Lower bounds from spin-reflection positivity for a 12-site piece of the triangular lattice in the attractive Hubbard model

The sites, with one orbital each, lie on a triangular grid:

       1
 2   3   4   5   6
       7   8       9
        10  11  12

The 18 nearest-neighbour bonds are 2–3–4–5–6, 7–8, 10–11–12, 1–3, 1–4, 3–7, 4–7, 4–8, 5–8, 6–9, 7–10, 8–10, 8–11 and 9–12. The Hamiltonian is H = −t Σ hᵢⱼ + Σ εᵢnᵢ + U Σ nᵢ↑nᵢ↓, where hᵢⱼ = Σσ (c†ᵢσ cⱼσ + h.c.) hops along a bond. Here t = 1 and U = −4, so energies are in units of t. The site energy εᵢ is 3 on site 5, and 0 elsewhere.

E(N) is the lowest energy of this finite lattice model with N electrons. We certify E(12) and its even neighbours.

Bounds are rounded outwards (lower ones down, upper ones up), unless marked ≈. Differences and percentages come from the printed numbers, and errors marked < are rounded up.

Every multiplet of 12 electrons has a state with six of each spin. Its amplitudes form a 924×924 matrix W, indexed by the up and down occupations a and b. H acts as L(W) = TW + WT + D∘W, where T is the one-body operator for six spinless fermions, ∘ multiplies entries and D(a, b) = −4a·b. So D is minus a Gram matrix.

Replacing a Hermitian W by |W| can't raise that term and changes no other, so some lowest state has W₀ ⪰ 0 (Lieb). If W ≻ 0 and L(W) ⪰ eW, then E(12) tr(W₀W) = tr(W₀L(W)) ≥ e tr(W₀W). This matrix form of Barta's bound needs only 924×924 factorizations for 853,776 amplitudes. The one-electron levels are −3.5456, −2.0190, −1.4345, −0.6979, −0.2884, 0.2236, 0.4417, 1.1173, 1.6019, 1.7723, 2.0373 and 3.7912. W = 1 has L(W) = 2T − 24, so the lowest six give e ≈ 2×(−7.7618) − 24 = −39.5236. The best determinant found gives −30.55546 and a converged Lanczos vector −31.91646. Errors below are measured from the latter, as shares of the correlation energy between the two, 1.36100.

The matrix exp(−βT) is a number-projected BCS state, and multiplying its entries by exp(−gD), a Gutzwiller factor, keeps it positive. With tr W² = 1 and δ = 10⁻⁷ added to the diagonal, the largest e and the Rayleigh quotient bracket E(12) (a dash is below −100):

β | g = 0 | g = 0.05 | g = 0.1 | g = 0.2 | g = 0.3
0.3 | [−33.8, −29.7] | [−34.4, −29.2] | [−35.0, −28.6] | [−36.1, −27.2] | [−37.1, −26.0]
0.5 | [−63, −30.7] | [−33.2, −30.8] | [−33.5, −30.5] | [−34.7, −29.2] | [−36.0, −27.8]
0.7 | [–, −30.7] | [−44, −31.21] | [−32.77, −31.24] | [−33.9, −30.3] | [−35.2, −28.8]
1.5 | [–, −29.5] | [−74, −30.7] | [−44, −31.39] | [−36.9, −31.41] | [−36.1, −30.2]
3 | [–, −28.8] | [−89, −30.1] | [−69, −30.98] | [−54, −31.34] | [−48, −30.4]
10 | [–, −28.6] | [–, −29.9] | [–, −30.7] | [–, −31.15] | [–, −30.3]

The best lower bound here, at β = 0.7 and g = 0.1, errs by 63%, and the best upper bound, at β = 1.5 and g = 0.2, by 37%. Lanczos vectors grown from W = 1 needn't be positive, so δ is tuned for their lower bounds.

steps | least eigenvalue of W | δ | E(12) ≥ | error | E(12) ≤ | error
4 | −0.02 | 0.03 | −35.35 | 252% | −30.300 | 119%
8 | −0.01 | 0.1 | −34.23 | 170% | −31.578 | 25%
12 | −0.01 | 0.1 | −35.27 | 246% | −31.834 | 6.1%
16 | −0.006 | 0.1 | −36.16 | 312% | −31.901 | 1.1%
24 | −2×10⁻⁴ | 0.003 | −33.32 | 103% | −31.91582 | 0.047%
32 | −2×10⁻⁵ | 3×10⁻⁴ | −32.35 | 32% | −31.91643 | 0.0022%
48 | 9×10⁻⁷ | 3×10⁻⁵ | −31.965 | 3.6% | −31.91646 | <0.0008%

After 122 Lanczos steps, W's eigenvalues begin 0.697, 0.375, 0.251, 0.198 and 0.188. With δ = 10⁻⁹ it proves −31.91647 ≤ E(12) ≤ −31.91646, in 11 s. Other sectors go the same way.

N | size of W | free electrons | E(N) ≥ | E(N) ≤ | E(N) − E(N − 2)
6 | 220 | −13.9982 | −19.4856 | −19.4855 | –
8 | 495 | −15.3940 | −24.0168 | −24.0167 | [−4.5313, −4.5311]
10 | 792 | −15.9708 | −28.2331 | −28.2330 | [−4.2164, −4.2162]
12 | 924 | −15.5236 | −31.9165 | −31.9164 | [−3.6835, −3.6833]
14 | 792 | −14.6402 | −35.2161 | −35.2160 | [−3.2997, −3.2995]
16 | 495 | −12.4056 | −38.1100 | −38.1099 | [−2.8940, −2.8938]

So at N = 12 the next pair costs 0.3836 to 0.3840 more than the last, against 0.4362 for free electrons.